Sums of squares for a spin-½ chain with YIY, XZ and ZX terms

Each site n ∈ ℤ has a spin ½, with Pauli matrices Xₙ, Yₙ, Zₙ, and

H = Σₙ [−YₙYₙ₊₂ − XₙZₙ₊₁ − ZₙXₙ₊₁].

Bound the ground-state energy per site, e, by writing H as a constant plus squares.

Bounds are rounded outwards (lower ones down, upper ones up), but values after ≈ are rounded to the nearest. Gaps come from the printed numbers, unless stated otherwise.

Term by term, e ≥ −3. Anticommuting terms do better, with a term shared among its translates where that helps: (−0.5X₁Z₂ − 0.5X₂Z₃)² = 0.5 and (−Y₁Y₃ − 0.5Z₁X₂ − 0.5Z₂X₃)² = 1.5, so e ≥ −√0.5 − √1.5 ≥ −1.932.

A square A†A has a nonnegative mean, and a Pauli string's lies in [−1, 1]. Write ≃ for equality once summed over translates.
A = 5 − 3X₁Z₂ − 3X₂Z₃ − 3Y₁Y₃ has A†A = 52 − 30X₁Z₂ − 30X₂Z₃ − 30Y₁Y₃ ≃ 52 − 60X₁Z₂ − 30Y₁Y₃.
B = 5 − 3Z₁X₂ − 3Z₂X₃ − 3Y₁Y₃ has B†B = 52 − 30Z₁X₂ − 30Z₂X₃ − 30Y₁Y₃ ≃ 52 − 60Z₁X₂ − 30Y₁Y₃.
The summand of H is then ≃ (1/60) A†A + (1/60) B†B − 26/15, so e ≥ −26/15 ≈ −1.7333.

A better choice:
C = 11 − 9Y₁Y₂ − 7X₂Z₃ + 11Y₂Y₃ − 7Z₂X₃ − 9Y₂Y₄ has C†C = 502 − 198Y₁Y₂ − 308X₂Z₃ + 340Y₂Y₃ − 308Z₂X₃ − 198Y₃Y₄ − 198Y₁Y₃ − 198Y₂Y₄ + 162Y₁Y₄ ≃ 502 − 308X₁Z₂ − 56Y₁Y₂ − 308Z₁X₂ − 396Y₁Y₃ + 162Y₁Y₄.
D = 3X₂Z₃ − 6Y₂Y₃ + 3Z₂X₃ − 4X₁X₃ − 4Z₁Z₃ + 4Y₃Y₅ has D†D = 102 − 24X₁Z₂ − 24Z₁X₂ − 36X₂Z₃ + 18Y₂Y₃ − 36Z₂X₃ − 32Y₁Y₃ − 48Y₂Y₅ ≃ 102 − 60X₁Z₂ + 18Y₁Y₂ − 60Z₁X₂ − 32Y₁Y₃ − 48Y₁Y₄.
The summand of H is then ≃ 0.00196 C†C + 0.0066 D†D − 1.65712 − 0.00032 X₁Z₂ − 0.00904 Y₁Y₂ − 0.00032 Z₁X₂ − 0.01264 Y₁Y₃ − 0.00072 Y₁Y₄, so e ≥ −1.68016, after subtracting the sizes of the leftover strings.

Matrix-product states of bond dimension χ give e ≤ −1.387 (χ = 2), −1.467 (χ = 4), −1.485 (χ = 8) and −1.487 (χ = 16 to 32). From its unrounded means, the best has ⟨C†C⟩ = 39 and ⟨D†D⟩ = 16.3. With their weights these contribute 0.076 + 0.108 = 0.184 to its excess of about 0.193 over −1.68016, and the leftover strings the rest. The best product state found has −1.000, which puts the correlation energy at about 0.487. Gaps to −1.487 below are fractions of that.

A semidefinite program finds the best squares built from all strings, of limited length, in a window of sites, with leftover terms of H bounded by their size:

most factors | most sites spanned | window | strings | e ≥ | gap | time
1 | 1 | 4 | 13 | −3 | 311% | 0.02 s
1 | 1 | 12 | 37 | −3 | 311% | 0.02 s
2 | 2 | 4 | 40 | −1.733 | 51% | 0.02 s
2 | 2 | 10 | 112 | −1.595 | 22% | 0.06 s
2 | 3 | 6 | 100 | −1.609 | 25% | 0.05 s
3 | 3 | 4 | 112 | −1.733 | 51% | 0.04 s
3 | 3 | 6 | 208 | −1.587 | 21% | 0.2 s
2 | 3 | 10 | 184 | −1.57001 | 17% | 0.2 s
3 | 3 | 8 | 304 | −1.541 | 11% | 0.9 s
3 | 3 | 12 | 496 | −1.523 | 7.4% | 6 s
3 | 4 | 6 | 397 | −1.587 | 21% | 0.6 s
4 | 4 | 6 | 640 | −1.587 | 21% | 3 s

So −1.523 ≤ e ≤ −1.487. The lower bound comes from the row (3, 3, 12), by a separate certificate that is not printed. The row (2, 3, 10) falls from −1.57001 to −1.595 when the squares may not use Xₙ anywhere, −1.595 without Zₙ, −1.574 without Yₙ, −1.573 without YₙXₙ₊₁, −1.573 without XₙYₙ₊₁, −1.573 without YₙZₙ₊₁ and −1.573 without ZₙYₙ₊₁. Dropping ZₙYₙ₊₂ alone widens its unrounded gap by under 2%. Other strings, which it uses no more than these, were not tested.

uncertified mean | best row's optimum | trial state
YₙYₙ₊₂ | 0.526 | 0.544
XₙZₙ₊₁ | 0.498 | 0.472
ZₙXₙ₊₁ | 0.498 | 0.472
YₙYₙ₊₁ | 0.737 | 0.756
YₙYₙ₊₃ | 0.515 | 0.527